Glauber dynamics of a soft Widom–Rowlinson mixture on the square lattice

Every site of the square lattice (each site has 4 neighbours) has a particle A or B, or none (0). A configuration's weight has a factor 1/4 per bond that joins A to B and 2/3 per particle. At rate 1 each site is redrawn given the rest. Bound the generator's least nonzero decay rate Δ, for all large periodic systems whose sides are multiples of 6 cells.

All bounds and ranges are rounded outwards (lower limits down, upper ones up). The percentage width comes from the printed bounds.

Dobrushin's bound. A one-site difference between two coupled copies heals at rate 1. It spreads to a neighbour no faster than its influence, the total variation by which it changes that neighbour's law. So Δ ≥ 1 − Σ influence. Throughout, outside neighbours are treated as independent, even if shared or adjacent, which only adds cases. A site's law, as one neighbour (the partner) changes, with one row for each value of its odds, up to symmetry:
other neighbours | odds A:0:B without the partner | odds if the partner is A, 0, B | influence (decimals rounded up)
A0B | 1:6:1 | 4:24:1, 1:6:1, 1:24:4 | 3/29
AAB | 4:24:1 | 16:96:1, 4:24:1, 1:24:1 | 303/2938
000 | 2:3:2 | 4:6:1, 2:3:2, 1:6:4 | 3/11
A00 | 4:6:1 | 16:24:1, 4:6:1, 1:6:1 | 87/328
AA0 | 16:24:1 | 64:96:1, 16:24:1, 4:24:1 | 1212/4669
AAA | 64:96:1 | 256:384:1, 64:96:1, 16:96:1 | 0.2578
Here 1 − (4·3/11) is −1/11, so it fails.

Pairs. Minus the generator is a sum H of projectors hₓ = 1 − (conditional average over site x), which commute unless adjacent, so H² ≥ H + Σ{h,h′} over bonds. Also {h,h′} ≥ −c(h + h′), with c the two sites' maximal correlation given the rest. The largest distinct values:
their odds without each other | joint weights | c²
2:3:2, 2:3:2 | [[4,6,1], [6,9,6], [1,6,4]] | 9/121
So the largest c equals the largest influence, and this gains nothing on Dobrushin.

The coefficient of h may depend on the other sites, which h leaves alone. An exact check shows {h,h′} + ah + a′h′ ≥ 0 with these a, listed by the site's odds without its partner, for partner A, 0, B:
64:96:1 → 0.237, 0.194, 0.711; 16:24:1 → 0.252, 0.198, 0.491; 4:24:1 → 0.079, 0.097, 0.237; 4:6:1 → 0.276, 0.207, 0.385; 1:6:1 → 0.18, 0.09, 0.18; 1:24:4 → 0.237, 0.097, 0.079; 2:3:2 → 0.327, 0.237, 0.327; 1:6:4 → 0.385, 0.207, 0.276; 1:24:16 → 0.491, 0.198, 0.252; 1:96:64 → 0.711, 0.194, 0.237
Over its bonds, a site's a add up, for example, to 2·0.198 + 2·0.276 = 0.948 amid AA00; 0.491 + 0.097 + 2·0.18 = 0.948 amid AA0B; 3·0.207 + 0.327 = 0.948 amid A000; 0.385 + 2·0.09 + 0.385 = 0.95 amid A00B; 4·0.237 = 0.948 amid 0000; 0.327 + 3·0.207 = 0.948 amid 000B; 2·0.276 + 2·0.198 = 0.948 amid 00BB. The largest possible sum is 0.95, so Δ ≥ 0.05.

Clusters. A semidefinite program shares the products in H² among the bonds and the connected sets of k sites, so that each set's Σb{h,h′} + Σah is ≥ 0 for every boundary. Then Δ ≥ 1 − Σa, summed over the sets that contain a site.
k | shapes | boundary cases | Δ ≥ (each a constant) | Δ ≥ (each a depends on the neighbours) | unknowns in the latter | seconds
2 | 1 | 55 | fails (≈ −0.091) | 0.0530 | 30 | 0.08
3 | 1 | 385 | 0.0127 | 0.137 | 98 | 10
Without the positive products of non-neighbours, k = 3 gives 0.0948.

Upper bound. Δ ≤ ⟨H²⟩/⟨H⟩ for any test function. Take Σεₓuₓ, with u = 1, 0, −1 on A, 0, B and ε of one sign. With dₓ = hₓuₓ, the ratio is 1 + 2Σ_bonds Re(ε*ε′)⟨dd′⟩/Σ_sites |ε|²⟨d²⟩. Each average lies between its extremes over all boundary conditions of a surrounding patch:
patch | ⟨d²⟩ | ⟨dd′⟩ | Δ ≤
8 sites (0.03 s) | 0.288 to 0.414 | −0.0895 to −0.0447 | 0.569
10 sites (0.06 s) | 0.294 to 0.374 | −0.0779 to −0.0462 | 0.506
12 sites (0.3 s) | 0.298 to 0.359 | −0.0707 to −0.0477 | 0.469
Per cell, the last is 1 + (−4·0.0477)/(0.359). So 0.137 ≤ Δ ≤ 0.469, a width of 71% of the upper bound.